Six particles with springs and Coulomb repulsion: the lowest level of each permutation symmetry

Six particles of equal mass move in the three-dimensional continuum at zero total momentum, with H = Σpᵢ²/2m + Σv(rᵢⱼ) over 15 pairs and v(r) = r² + 3/r. Units are ħ = m = 1. Functions of their positions are sorted by Young diagrams, from the symmetric [6] to the antisymmetric [1,1,1,1,1,1]. Bound the bottom E of the spectrum for each diagram. Which orderings follow?

Bounds are rounded outwards (lower ones down, upper ones up). Gaps come from the printed numbers.

Pairs. At zero total momentum H is the sum over pairs of ap² + v with a = 2/6 (Hall–Post), so an even pair is above that operator's lowest even level, and an odd pair above its lowest odd one. These are at least 4.987 and 5.482. On average, even pairs outnumber odd ones by the diagram's content, Σ(column − row).
Stars. H is also half the sum, over each choice of a central particle, of the others moving independently around it in ap² + v with a = 1/5 (Lévy-Leblond). They must fill its levels as if each column of the diagram were one kind of fermion. Let Fₙ be the sum of the lowest n states; labels such as 1p count the levels within a partial wave. A column of length n then contributes [(6 − n)Fₙ + nFₙ₋₁]/2. The lowest states are at or above 4.738 (1s), 5.045 (1p ×3) and 5.551 (1d ×5).
diagram | content | even, odd pairs | pairs: E ≥
[6] | 15 | 15, 0 | 74.80
[5,1] | 9 | 12, 3 | 76.29
[4,2] | 5 | 10, 5 | 77.28
[4,1,1] | 3 | 9, 6 | 77.77
[3,3] | 3 | 9, 6 | 77.77
[3,2,1] | 0 | 7.5, 7.5 | 78.51
[3,1,1,1] | −3 | 6, 9 | 79.26
[2,2,2] | −3 | 6, 9 | 79.26
[2,2,1,1] | −5 | 5, 10 | 79.75
[2,1,1,1,1] | −9 | 3, 12 | 80.74
[1,1,1,1,1,1] | −15 | 0, 15 | 82.23
Stars beat pairs for none of these; for [1,1,1,1,1,1] they give 3 F₅ ≥ 76.27.

Upper bounds come from one determinant for each column, a product that has exactly that symmetry because the columns fill nested sets of oscillator orbitals, the lowest being exp(−r²/2s), filled in the order x, y, z, xx, xy, xz, yy, …. With Q quanta, their internal kinetic energy is (Q + 7.5)/2s, and their potential energy is a sum of Talmi integrals Iₖ, the means of v in the densities r²ᵏ exp(−r²/2s). As v is convex in r², any tangent α + λr² lies below it, and that solvable problem bounds E from the same side (envelope theory). The gap to the best lower bound is relative to the trial state's kinetic energy.
diagram | Q | ⟨V⟩ | s | E ≤ | envelope: E ≥ | gap
[6] | 0 | 15I₀ | 0.633 | 79.54 | 66.59 | 80%
[5,1] | 1 | 12I₀ + 3I₁ | 0.577 | 80.91 | 68.51 | 63%
[4,2] | 2 | (39/4)I₀ + (9/2)I₁ + (3/4)I₂ | 0.534 | 82.41 | 70.56 | 58%
[4,1,1] | 2 | 9I₀ + 6I₁ | 0.531 | 81.92 | 70.56 | 46%
[3,3] | 3 | (33/4)I₀ + (9/2)I₁ + (9/4)I₂ | 0.501 | 84.15 | 72.74 | 61%
[3,2,1] | 3 | 7I₀ + 7I₁ + I₂ | 0.497 | 83.30 | 72.74 | 45%
[3,1,1,1] | 3 | 6I₀ + 9I₁ | 0.493 | 82.62 | 72.74 | 32%
[2,2,2] | 4 | 5I₀ + 8I₁ + 2I₂ | 0.467 | 84.47 | 75.03 | 42%
[2,2,1,1] | 4 | (17/4)I₀ + (19/2)I₁ + (5/4)I₂ | 0.465 | 83.95 | 75.03 | 34%
[2,1,1,1,1] | 5 | (23/8)I₀ + (95/8)I₁ − (19/8)I₂ + (21/8)I₃ | 0.444 | 85.91 | 77.42 | 37%
[1,1,1,1,1,1] | 7 | (29/2)I₁ − 5I₂ + (11/2)I₃ | 0.409 | 88.92 | 82.43 | 37%

What follows. The bounds order 6 of the 55 pairs of diagrams: [6] is below [2,2,1,1], [2,1,1,1,1] and [1,1,1,1,1,1]; [5,1], [4,2] and [4,1,1] are below [1,1,1,1,1,1].